Squares of differential operators for a quartic dispersion

On the line, with p = −i d/dx, let H = p⁴ + 2px²p − 4p² + (1/2)x². Enclose E₀, the infimum of ⟨H⟩.

Bounds are rounded outwards (lower ones down, upper ones up). Gaps and percentages come from the rounded numbers as printed.

H is real, so take ψ real. Products are reduced by parts: ∫fψψ′ = −½∫f′ψ², ∫fψ′ψ″ = −½∫f′ψ′² and ∫fψψ″ = ∫(½f″ψ² − fψ′²).

The squares
  ‖ψ″ + 2ψ‖² = ⟨p⁴ − 4p² + 4⟩
  2‖xψ′‖² = ⟨2px²p⟩
  (1/2)‖xψ‖² = ⟨(1/2)x²⟩
add up to ⟨H + 4⟩, so E₀ ≥ −4.

Mixing xψ′ into the squares does better:
  ‖ψ″ + (11/8)xψ′ + (11/8)ψ‖² = ⟨p⁴ + (121/64)px²p − (33/8)p²⟩
  (7/64)‖xψ′ + ψ‖² = ⟨(7/64)px²p⟩
  (1/8)‖ψ′ + 2xψ‖² = ⟨(1/8)p² + (1/2)x² − 1/4⟩
These add up to ⟨H − 1/4⟩, so E₀ ≥ 1/4 = 0.25.

The state e^(−3x²/4) has ⟨p⁴⟩ = 27/16, ⟨px²p⟩ = 3/4, ⟨p²⟩ = 3/4 and ⟨x²⟩ = 1/3, so E₀ ≤ 27/16 + 3/2 − 3 + 1/6 = 17/48 < 0.3542.

So 0.2500 ≤ E₀ ≤ 0.3542, a gap of 3.1% of the height above the least value of H's Weyl symbol (3.35). Numerically (uncertified) E₀ ≈ 0.34834. On the same scale the lower bounds −4.0000 and 0.2500 miss it by 130% and 2.9%, and the upper by 0.17%.